A wire network of seven cells at flux 1/12 per square

1 2 · ·
3 3 4 4
5 6 7 ·

Equal digits mark the unit squares of one cell, and thin wires follow the cells' outlines. With f = 1/12 flux quanta per square, bound the lowest eigenvalue λ of (−i d/ds − a)², where a is the vector potential along a wire and junctions are Kirchhoff. In a superconductor, λ sets the Little–Parks shift of Tc.

Bounds are rounded outwards (lower ones down, upper ones up). Percentages come from the printed bounds.

From the picture's lower left corner, the junctions are at A(1, 3), B(0, 2), C(1, 2), D(2, 2), E(0, 1), F(1, 1), G(2, 1), H(3, 1), I(1, 0), J(2, 0). A ring of length P whose flux is δ from an integer costs at least (2πδ/P)². Share out each wire's kinetic energy among rings:

cells enclosed | wires | P | flux | level | share | share×level ≥
4 | DG DH GH | 6 | 1/6 | π²/324 | 1/5 | 0.0060
5 | EF EI FI | 4 | 1/12 | π²/576 | 1/5 | 0.0034
1, 2 | AB AD BC CD | 6 | 1/6 | π²/324 | 1/2 | 0.0152
4, 7 | DG DH GJ HJ | 8 | 1/4 | π²/256 | 1/5 | 0.0077
6, 7 | FG FI GH HJ IJ | 6 | 1/6 | π²/324 | 1/10 | 0.0030
2, 3, 5 | AC AD BC BE DG EI FG FI | 10 | 1/3 | π²/225 | 1/10 | 0.0043
2, 3, 6 | AC AD BC BE DG EF FI GJ IJ | 10 | 1/3 | π²/225 | 1/10 | 0.0043
3, 5, 6 | BC BE CD DG EI GJ IJ | 8 | 1/3 | π²/144 | 1/10 | 0.0068
4, 6, 7 | DG DH FG FI HJ IJ | 10 | 1/3 | π²/225 | 1/10 | 0.0043
5, 6, 7 | EF EI FG GH HJ IJ | 8 | 1/4 | π²/256 | 3/10 | 0.0115
1, 2, 3, 6 | AB AD BE DG EF FI GJ IJ | 10 | 5/12 | π²/144 | 1/10 | 0.0068
1, 3, 4, 5 | AB AC BE CD DH EI FG FI GH | 14 | 1/2 | π²/196 | 1/5 | 0.0100
1, 3, 4, 7 | AB AC BE CD DH EF FG GJ HJ | 14 | 1/2 | π²/196 | 1/10 | 0.0050
2, 3, 4, 6 | AC AD BC BE DH EF FI GH GJ IJ | 14 | 1/2 | π²/196 | 1/10 | 0.0050
2, 3, 4, 7 | AC AD BC BE DH EF FG GJ HJ | 14 | 1/2 | π²/196 | 1/10 | 0.0050
1, 3, 5, 6, 7 | AB AC BE CD DG EI GH HJ IJ | 12 | 1/2 | π²/144 | 1/10 | 0.0068

No wire's shares may exceed 1 in all, and each wire collects share×level from every ring through it. The phase θ is for later.

wire | cells beside it | ℓ | θ = 2πf∫x dy | share used | cost per probability
AB | 1 | 2 | 0 | 1 | 0.0152 + 0.0068 + 0.0100 + 0.0050 + 0.0068 = 0.0438
AC | 1, 2 | 1 | −π/6 | 4/5 | 0.0043 + 0.0043 + 0.0100 + 0.0050 + 0.0050 + 0.0050 + 0.0068 = 0.0404
AD | 2 | 2 | −π/3 | 1 | 0.0152 + 0.0043 + 0.0043 + 0.0068 + 0.0050 + 0.0050 = 0.0406
BC | 1, 3 | 1 | 0 | 1 | 0.0152 + 0.0043 + 0.0043 + 0.0068 + 0.0050 + 0.0050 = 0.0406
BE | 3 | 1 | 0 | 1 | 0.0043 + 0.0043 + 0.0068 + 0.0068 + 0.0100 + 0.0050 + 0.0050 + 0.0050 + 0.0068 = 0.0540
CD | 2, 3 | 1 | 0 | 1 | 0.0152 + 0.0068 + 0.0100 + 0.0050 + 0.0068 = 0.0438
DG | 3, 4 | 1 | −π/3 | 1 | 0.0060 + 0.0077 + 0.0043 + 0.0043 + 0.0068 + 0.0043 + 0.0068 + 0.0068 = 0.0470
DH | 4 | 4 | −2π/3 | 1 | 0.0060 + 0.0077 + 0.0043 + 0.0100 + 0.0050 + 0.0050 + 0.0050 = 0.0430
EF | 3, 5 | 1 | 0 | 1 | 0.0034 + 0.0043 + 0.0115 + 0.0068 + 0.0050 + 0.0050 + 0.0050 = 0.0410
EI | 5 | 2 | 0 | 1 | 0.0034 + 0.0043 + 0.0068 + 0.0115 + 0.0100 + 0.0068 = 0.0428
FG | 3, 6 | 1 | 0 | 1 | 0.0030 + 0.0043 + 0.0043 + 0.0115 + 0.0100 + 0.0050 + 0.0050 = 0.0431
FI | 5, 6 | 1 | −π/6 | 1 | 0.0034 + 0.0030 + 0.0043 + 0.0043 + 0.0043 + 0.0068 + 0.0100 + 0.0050 = 0.0411
GH | 4, 7 | 1 | 0 | 1 | 0.0060 + 0.0030 + 0.0115 + 0.0100 + 0.0050 + 0.0068 = 0.0423
GJ | 6, 7 | 1 | −π/3 | 4/5 | 0.0077 + 0.0043 + 0.0068 + 0.0068 + 0.0050 + 0.0050 + 0.0050 = 0.0406
HJ | 7 | 2 | −π/2 | 1 | 0.0077 + 0.0030 + 0.0043 + 0.0115 + 0.0050 + 0.0050 + 0.0068 = 0.0433
IJ | 6 | 1 | 0 | 1 | 0.0030 + 0.0043 + 0.0068 + 0.0043 + 0.0115 + 0.0068 + 0.0050 + 0.0068 = 0.0485

The cheapest wire bounds the whole, so λ ≥ 0.0404, set by AC. From above, London's trial state has constant modulus. If its phase winds (0, 0, 0, 0, 0, 0, 0) times around the cells, its loop currents 2πj obey Kirchhoff's equations, with lengths as resistances and winding − flux as the source:

4j₁ − j₂ − j₃ = −1/12
−j₁ + 4j₂ − j₃ = −1/12
−j₁ − j₂ + 6j₃ − j₄ − j₅ − j₆ = −1/6
−j₃ + 6j₄ − j₇ = −1/6
−j₃ + 4j₅ − j₆ = −1/12
−j₃ − j₅ + 4j₆ − j₇ = −1/12
−j₄ − j₆ + 4j₇ = −1/12

Thus j ≈ (−0.052235, −0.052235, −0.073371, −0.048211, −0.055516, −0.065362, −0.049226), and Σj×(right side) ≈ 0.043145. Times 4π², over the total length 23, this gives λ ≤ 0.07406. The windings (0, 0, 1, 0, 0, 0, 0) give the next-lowest value, 0.2097.

Solving on each wire gives an exact count. The levels below k² number Σ⌊kℓ/π⌋ plus the negative pivots of the Hermitian matrix with diagonal Σ cot kℓ and off-diagonals −Σexp(iθ)/sin kℓ.

Here every kℓ is below π, so only the pivots count.

k | pivots, A to J | count
0.2693 | 6.97, 8.37, 6.21, 4.99, 5.83, 8.45, 9.43, 3.61, 4.58, 0.0027 | 0
0.2694 | 6.97, 8.37, 6.20, 4.99, 5.83, 8.44, 9.43, 3.61, 4.58, −0.0018 | 1

The count gives 0.072522 ≤ λ ≤ 0.072577. The rings reach 56% of that upper bound, and London's exceeds it by 2.0%.

The three methods at this and other fields:

flux f | rings' bound, best shares | λ | London's bound | windings
1/16 | 0.0239 | 0.0412 to 0.0413 | 0.0417 | (0, 0, 0, 0, 0, 0, 0)
1/12 | 0.0425 | 0.072522 to 0.072577 | 0.0741 | (0, 0, 0, 0, 0, 0, 0)
1/8 | 0.0626 | 0.143 to 0.144 | 0.167 | (0, 0, 0, 0, 0, 0, 0)
3/16 | 0.0899 | 0.183 to 0.184 | 0.196 | (0, 0, 1, 0, 0, 0, 0)
1/4 | 0.129 | 0.241 to 0.242 | 0.263 | (0, 0, 1, 1, 0, 0, 0)
3/8 | 0.0986 | 0.249 to 0.250 | 0.390 | (0, 0, 1, 1, 0, 1, 0)
1/2 | 0.111 | 0.228 to 0.229 | 0.422 | (0, 1, 1, 1, 0, 1, 0)